A sum of squares for free fermions on a triangle with a tail

The c are fermion operators, and n = c†c. There are N particles. Enclose the lowest eigenvalue E₀ of
  (a) H = 2n₃ + 2n₄ − (2c†₁c₂ + 3c†₁c₃ + 3c†₂c₃ + c†₃c₄ + h.c.); N = 2
  (b) H = 2n₄ − (c†₁c₂ + c†₁c₃ + c†₂c₃ − c†₃c₄ + h.c.); N = 2

Bounds are rounded outwards (lower ones down, upper ones up). Unless stated otherwise, percentages come from the rounded numbers as printed.

(a) The aim is to write the energy as a constant plus squares A†A, whose means cannot be negative. H is unchanged by complex conjugation and the site permutation (1 2). Average the ground state over the group that these generate, and write ≃ between operators that then have equal means. Then H ≃ 2n₃ + 2n₄ − 4c†₁c₂ − 12c†₁c₃ − 2c†₃c₄. Take
  A₁ = 4c₁ + 4c₂ − 8c₃ + 3c₄
    A₁†A₁ = 16n₁ + 16n₂ + 64n₃ + 9n₄ + (16c†₁c₂ − 32c†₁c₃ + 12c†₁c₄ − 32c†₂c₃ + 12c†₂c₄ − 24c†₃c₄ + h.c.) ≃ 32n₁ + 64n₃ + 9n₄ + 32c†₁c₂ − 128c†₁c₃ + 48c†₁c₄ − 48c†₃c₄
  A₂ = 4c†₁ + 4c†₂ + 4c†₃ + 3c†₄
    A₂†A₂ = 57 − 16n₁ − 16n₂ − 16n₃ − 9n₄ − (16c†₁c₂ + 16c†₁c₃ + 12c†₁c₄ + 16c†₂c₃ + 12c†₂c₄ + 12c†₃c₄ + h.c.) ≃ 57 − 32n₁ − 16n₃ − 9n₄ − 32c†₁c₂ − 64c†₁c₃ − 48c†₁c₄ − 24c†₃c₄
  A₃ = 6c†₁ + 6c†₂ + 5c†₃
    A₃†A₃ = 97 − 36n₁ − 36n₂ − 25n₃ − (36c†₁c₂ + 30c†₁c₃ + 30c†₂c₃ + h.c.) ≃ 97 − 72n₁ − 25n₃ − 72c†₁c₂ − 120c†₁c₃
  (Σn − 2) ≃ −2 + 2n₁ + n₃ + n₄, whose mean is 0
Let W = A₁†A₁ + A₂†A₂ + 2A₃†A₃ + 72(Σn − 2), and compare it with the energy term by term:
operator | coefficient in W | in 36H
c†₁c₂ | 32 − 32 + 2·(−72) = −144 | −144
c†₁c₃ | −128 − 64 + 2·(−120) = −432 | −432
c†₃c₄ | −48 − 24 = −72 | −72
n₃ | 64 − 16 + 2·(−25) + 72 = 70 | 72
n₄ | 9 − 9 + 72 = 72 | 72
n₁ | 32 − 32 + 2·(−72) + 72·2 = 0 | 0
c†₁c₄ | 48 − 48 = 0 | 0
1 | 57 + 2·97 + 72·(−2) = 107 | 0
So 36H ≃ W − 107 + 2n₃. As ⟨W⟩ ≥ 0 and products of n's have means in [0, 1] and the other terms in [−½, ½], E₀ ≥ −107/36 ≥ −2.9723.

For an upper bound, take the state (unnormalized; a ket lists its sites' occupations, and its own creation operators stand in the order of those sites):
  2|1010⟩ + 6|1001⟩ + 2|0110⟩ + 6|0101⟩ + 5|0011⟩ on sites 1, 2, 3 and 4, with ⟨c†₁c₂⟩ = 8/21, ⟨c†₁c₃⟩ = ⟨c†₂c₃⟩ = 2/7, ⟨c†₃c₄⟩ = 8/35, ⟨n₃⟩ = 11/35, ⟨n₄⟩ = 97/105
This gives −4·(8/21) − 12·(2/7) − 2·(8/35) = −568/105 from the hopping and 2·(11/35) + 2·(97/105) = 52/21 from the site terms. So ⟨H⟩ = −44/15 ≤ −2.9333.

Hence −2.9723 ≤ E₀ ≤ −2.9333, a gap of 0.72% of the energy that the trial state gains by hopping (5.410). Numerically (uncertified) E₀ ≈ −2.9358, so the lower bound has 94% of the slack. Of the unrounded lower bound's slack in the ground state, in shares rounded to add up, the squares in turn hold 34%, 12%, 4%, and the leftover terms 50%.

(b) Average as before. Then H ≃ 2n₄ − 2c†₁c₂ − 4c†₁c₃ + 2c†₃c₄. Take
  A₁ = 2c₁ + c₂ − 4c₃ − 8c₄
    A₁†A₁ = 4n₁ + n₂ + 16n₃ + 64n₄ + (2c†₁c₂ − 8c†₁c₃ − 16c†₁c₄ − 4c†₂c₃ − 8c†₂c₄ + 32c†₃c₄ + h.c.) ≃ 5n₁ + 16n₃ + 64n₄ + 4c†₁c₂ − 24c†₁c₃ − 48c†₁c₄ + 64c†₃c₄
  A₂ = 6c†₁ + 6c†₂ + 7c†₃ − 2c†₄
    A₂†A₂ = 125 − 36n₁ − 36n₂ − 49n₃ − 4n₄ − (36c†₁c₂ + 42c†₁c₃ − 12c†₁c₄ + 42c†₂c₃ − 12c†₂c₄ − 14c†₃c₄ + h.c.) ≃ 125 − 72n₁ − 49n₃ − 4n₄ − 72c†₁c₂ − 168c†₁c₃ + 48c†₁c₄ + 28c†₃c₄
  (Σn − 2) ≃ −2 + 2n₁ + n₃ + n₄, whose mean is 0
Let W = A₁†A₁ + A₂†A₂ + 33(Σn − 2):
operator | in W | in 48H
c†₁c₂ | 4 − 72 = −68 | −96
c†₁c₃ | −24 − 168 = −192 | −192
c†₃c₄ | 64 + 28 = 92 | 96
n₄ | 64 − 4 + 33 = 93 | 96
n₁ | 5 − 72 + 33·2 = −1 | 0
c†₁c₄ | −48 + 48 = 0 | 0
n₃ | 16 − 49 + 33 = 0 | 0
1 | 125 + 33·(−2) = 59 | 0
So 48H ≃ W − 59 + n₁ + 3n₄ − 28c†₁c₂ + 4c†₃c₄. Thus E₀ ≥ (−59 − 14 − 2)/48 = −25/16 = −1.5625.

For an upper bound, take the state:
  4|1010⟩ − 2|1001⟩ + 4|0110⟩ − 2|0101⟩ − |0011⟩ on sites 1, 2, 3 and 4, with ⟨c†₁c₂⟩ = 20/41, ⟨c†₁c₃⟩ = ⟨c†₂c₃⟩ = 2/41, ⟨c†₃c₄⟩ = −16/41, ⟨n₄⟩ = 9/41
This gives −2·(20/41) − 4·(2/41) + 2·(−16/41) = −80/41 from the hopping and 2·(9/41) = 18/41 from the site terms. So ⟨H⟩ = −62/41 ≤ −1.5121.

Hence −1.5625 ≤ E₀ ≤ −1.5121, a gap of 2.6% of the energy that the trial state gains by hopping (1.951). Numerically E₀ ≈ −1.5141, so the lower bound has 96% of the slack. The squares hold 10%, 1%, and the leftover terms 89%.